Bounds on the spin states of a dimer of σ-bonded four-orbital ions with 10 electrons

The cluster has eight orbitals and 10 electrons, with model parameters in eV:
- ions A and B: orbitals σ, a, b and c at ε = 0, with σ raised by 0.3; U = 2, J = 0.3
Each atom has Σ εᵢnᵢ + U Σ nᵢ↑nᵢ↓, plus Kanamori's (U − 5J/2)nᵢnⱼ − 2J Sᵢ·Sⱼ + J(c†ᵢ↑c†ᵢ↓cⱼ↓cⱼ↑ + h.c.) for each pair of its orbitals. The hopping −t Σσ (c†ᵢσ cⱼσ + h.c.) has t = 0.8 for A(σ)–B(σ).

E(S) is this finite model's lowest energy with total spin S, measured from 26.2 eV, the rounded minimum without hopping. Which spin is lowest, and how much of the Hilbert space does a proof need?

Bounds are rounded outwards (lower ones down, upper ones up, after a tiny safety margin that can shift even round values). Differences and percentages come from the printed numbers, and those marked ≤ are rounded up.

Write n(s) for an atom with n electrons and spin s. The atomic multiplets used below are
- A and B: 4(2) at 6.9; 4(1) at 7.976 and 8.824; 4(0) at 8.576 and 9.424; 5(3/2) at 13.1 and 13.4; 5(1/2) at 14; 6(1) at 20.7; 6(0) at 21.3

Sort the states of spin S into classes by the multiplet on each atom, merging classes that differ by a symmetry of the bond pattern. If a state's parts have lengths xₖ, then ⟨H⟩ ≥ Σ fₖxₖ² − 2Σ τₖₗxₖxₗ, where fₖ is class k's atomic energy and τₖₗ, for l < k, is the norm of the hopping between two classes. So this comparison matrix's lowest eigenvalue bounds E(S) from below. H also conserves the parity of the electron count in each of {A(σ), B(σ)}, A(a), A(b), A(c), B(a), B(b) and B(c), so each parity sector can have its own matrix, and E(S) is at least the least of their bounds. Numerically a lowest state lies in (even, odd, even, odd, odd, odd, even) for S = 0 and (odd, odd, odd, odd, odd, odd, even) for S = 3. There the matrix has six classes for S = 0 and two classes for S = 3.

class | A B | f | τ to earlier rows, S = 0 | τ to earlier rows, S = 3 | x² at the bound, S = 0 | true weight
1 | 5(3/2) 5(3/2) | 0 | – | no such state | 0.773 | 0.802
2 | 5(3/2) 5(3/2) | 0.3 | no such state | – | – | –
3 | 6(1) 4(2) | 1.4 | no such state | 0.800 to 2 | – | –
4 | 5(1/2) 5(1/2) | 1.8 | – | no such state | 0.044 | 0.025
5 | 6(1) 4(1) | 2.476 | 1.21 to 1, 0.853 to 4 | no such state | 0.160 | 0.156
6 | 6(1) 4(1) | 3.324 | 0.500 to 1, 0.354 to 4 | no such state | 0.017 | 0.017
7 | 6(0) 4(0) | 3.676 | 1.48 to 4 | no such state | 0.005 | <10⁻⁵
8 | 6(0) 4(0) | 4.524 | 0.612 to 4 | no such state | 0.0006 | <10⁻⁵

With their entries unrounded, the matrices' lowest eigenvalues are at least −0.6236 and −0.1209. Next, keep all states below a cut in f. Alone they give an upper bound. Keeping their coupling to the rest, whose own block is replaced by floors from its comparison matrix, gives a lower bound. For S = 0 the cuts keep 16, 486 and 994 of 1176 states. The last row is a verified diagonalization, and the others took 16 s in all.

method | E(0) | E(1) | E(2) | E(3)
classes by charge alone | ≥ −0.886 | ≥ −1.206 | ≥ −1.205 | ≥ −0.421
classes by multiplet | ≥ −0.624 | ≥ −0.635 | ≥ −0.473 | ≥ −0.121
classes by multiplet and parity | ≥ −0.624 | ≥ −0.635 | ≥ −0.473 | ≥ −0.121
cut at 1 eV | [−0.624, 0.001] | [−0.635, 0.001] | [−0.473, 0.001] | [−0.121, 0.001]
cut at 3 eV | [−0.605, −0.538] | [−0.566, −0.501] | [−0.473, −0.410] | [−0.121, −0.120]
cut at 6 eV | [−0.605, −0.604] | [−0.566, −0.565] | [−0.473, −0.472] | [−0.121, −0.120]
all states | [−0.6041, −0.6040] | [−0.5659, −0.5658] | [−0.4728, −0.4727] | [−0.1209, −0.1208]

For S = 0 the multiplet bound in the sector shown misses the last row's upper end by 0.0196 eV, or 3.2% of |E(0)|, which measures the gain from hopping. Making the true state's couplings between classes all negative changes nothing, so the slack comes from its parts not attaining the norms and floors. The ground state is a singlet, and the triplet is 38.1 to 38.3 meV higher. Given its upper bound, the rows down to the cut at 3 eV already exclude the other spins shown. Comparing the bounds by multiplet and parity with each other would wrongly favour S = 1. Successive intervals from S = 0 are in the ratio 1 : 2.44 : 9.21, where a Heisenberg coupling gives 1 : 2 : 3 and pure double exchange gives equal ones.

With every hopping scaled, the bound by multiplet and parity and a numerical eigenvector give these brackets.

factor | E(0) | E(1) | E(2) | E(3) | width/|E(0)|
0.25 | [−0.04129, −0.04127] | [−0.03490, −0.03486] | [−0.02153, −0.02152] | [−0.00001, 0.00001] | ≤0.05%
0.5 | [−0.16299, −0.16241] | [−0.1440, −0.1419] | [−0.09527, −0.09526] | [−0.00001, 0.00001] | 0.36%
1.5 | [−1.313, −1.215] | [−1.441, −1.179] | [−1.09618, −1.09617] | [−0.47004, −0.47003] | 8.1%
2 | [−2.143, −1.910] | [−2.374, −1.880] | [−1.81433, −1.81432] | [−0.84190, −0.84189] | 12%